Matching powers in a factorization for a five-term power-law potential in three dimensions

A particle in three dimensions has H = −∇² + V with V = 4r⁴ + 4r³ + 3r² − 19r − 4/r (ħ²/2m = 1). E₀ is its lowest energy with angular momentum ℓ = 3. Choose the factorization so as to cancel as much of V as possible. Does it give E₀ exactly?

Bounds are rounded outwards (lower ones down, upper ones up). Percentages come from the rounded numbers as printed.

Writing ψ = r³Yf(r), with Y a spherical harmonic, makes f a radial function in 9 dimensions, with ∇²f = f″ + 8f′/r and weight r⁸.

For real W(r), integrating ‖f′ + Wf‖² by parts gives H = A†A + U, with A = d/dr + W and U = V + div W − W², where div W = W′ + 8W/r (it is enough to treat f that vanish near r = 0). As A†A ≥ 0, E₀ ≥ inf U, and a number lies under U if the difference can be written with no negative term. Take W = ar² + br + k, and cancel the coefficients in U of
  r⁴: 4 − a² = 0, take a = 2
  r³: 4 − 2ab = 4 − 4b = 0, so b = 1
  r²: −2ak − b² + 3 = 2 − 4k = 0, so k = 1/2

With W = 2r² + r + 1/2,
  div W = 20r + 9 + 4/r and W² = 4r⁴ + 4r³ + 3r² + r + 1/4
  U = 35/4
is constant. A annihilates χ = exp(−∫W), and χ = e^(−2r³/3 − r²/2 − r/2) has finite energy. So E₀ = 35/4 exactly.

For comparison: the state f = e^(−a²r²/2) has ⟨rⁿ⁺²⟩/⟨rⁿ⟩ = (n + 9)/(2a²) and ⟨r⟩ = 128/(35√π·a), and kinetic energy 9a²/2. So ⟨H⟩ = 9a²/2 + 99/a⁴ + 512/(7√π·a³) + 27/(2a²) − 2432/(35√π·a) − 128a/(35√π), which has a minimum near a = 1.96, and a = 2 gives E₀ ≤ 18 + 99/16 + 64/(7√π) + 27/8 − 1216/(35√π) − 256/(35√π) < 8.993. That is too high by 1.4% of the kinetic energy (17.1).